The order of levels in an oscillator with a non-polynomial term in two dimensions

A particle in two dimensions has H = −∇² + V with V = 4r² − 1/(1 + r²) − 1/(1 + r²)² (ħ²/2m = 1). Let E(n, ℓ) be the level with n radial nodes and angular momentum ℓ ≥ 0. Place E(1, 0) among the nodeless levels E(0, ℓ).

Bounds are rounded outwards (lower ones down, upper ones up). Percentages come from the rounded numbers as printed.

Sector ℓ = 0. Here ∇²ψ = ψ″ + ψ′/r, with weight r. Put y = 1/(1 + r²) ∈ (0, 1], so that y′ = −2ry², r² = 1/y − 1 and V = 4/y − 4 − y − y². Let ξ = P exp(−∫W dr) have one node. States that vanish at ξ's node form a subspace of codimension one, on which Barta's argument works on each side, so E(1, 0) ≥ inf U with U = Hξ/ξ = V + div W − W² + (2WP′ − ∇²P)/P and div W = W′ + W/r. W is chosen to cancel the pole, and primes mean d/dr. Take P = y − 3/4 and W = 3r/2. Then
  2WP′ − ∇²P = −6y + 2y² + 8y³ = (8y + 8y²)(y − 3/4)
  V + div W − W² = 7/(4y) + 5/4 − y − y²
  U = 7/(4y) + 5/4 + 7y + 7y²
  y(U − 605/64) = 7/4 − 525y/64 + 7y² + 7y³ = (y − 3/8)²(49/4 + 7y) + 7/256 ≥ 0
so E(1, 0) ≥ 605/64 > 9.45.

Take φ = y² and the orthogonal χ = (y − 3/4)φ. Matrix elements are taken as (g, Hh) = ∫(g′h′ + Vgh). Averaging over the normalized φ², ⟨yⁿ⁺¹⟩/⟨yⁿ⟩ = (n + 3)/(n + 4), so ⟨1/y⟩ = 3/2, ⟨y⟩ = 3/4, ⟨y²⟩ = 3/5, ⟨y³⟩ = 1/2 and ⟨y⁴⟩ = 3/7. Then
  (φ, Hφ) = ⟨4/y − 4 + 15y − 17y²⟩ = 6 − 4 + 45/4 − 51/5 = 61/20
  (φ, Hχ) = ⟨−3/y + 7 − 61y/4 + 143y²/4 − 25y³⟩ = −9/2 + 7 − 183/16 + 429/20 − 25/2 = 1/80
  (χ, Hχ) = ⟨9/(4y) − 33/4 + 295y/16 − 769y²/16 + 145y³/2 − 37y⁴⟩ = 27/8 − 33/4 + 885/64 − 2307/80 + 145/4 − 111/7 = 1139/2240
  ‖χ‖² = ⟨9/16 − 3y/2 + y²⟩ = 9/16 − 9/8 + 3/5 = 3/80
The Ritz values solve (E − 61/20)(E − 1139/84) = 1/240, so E(0, 0) ≤ 872/105 − √((2207/420)² + 1/240) < 3.05 and E(1, 0) ≤ 872/105 + √((2207/420)² + 1/240) < 13.56.

Sector ℓ = 1, where ψ = rf(r) times a harmonic and the weight is r³. The state f = y^a has ⟨yⁿ⁺¹⟩/⟨yⁿ⟩ = (2a + n − 2)/(2a + n), and kinetic energy 8a(a − 1)/(2a + 1). So ⟨H⟩ = 8a(a − 1)/(2a + 1) + 4(2a − 1)/(2a − 3) − 4 − (a − 1)/a − (a − 1)(2a − 1)/(a(2a + 1)), which has a minimum near a = 2.59, and a = 3 gives E(0, 1) ≤ 48/7 + 20/3 − 4 − 2/3 − 10/21 = 176/21 < 8.39.

Sector ℓ = 3, where ψ = r³f(r) times a harmonic and the weight is r⁷. Here H ≥ inf U with U = V + div W − W² and div W = W′ + 7W/r. For W = 2r,
  div W = 16 and W² = 4/y − 4
  U = 16 − y − y²
  U − 14 = 2 − y − y² = (1 − y)(2 + y) ≥ 0
so E(0, 3) ≥ 14.

So E(0, 1) < E(1, 0) < E(0, 3), with 9.45 ≤ E(1, 0) ≤ 13.56, a width of 49% of its numerical height above E(0, 0). These bounds don't place E(0, 2). Numerically (uncertified), E(1, 0) ≈ 11.175, E(0, 0) ≈ 2.703, E(0, 1) ≈ 7.095, E(0, 2) ≈ 11.327 and E(0, 3) ≈ 15.474.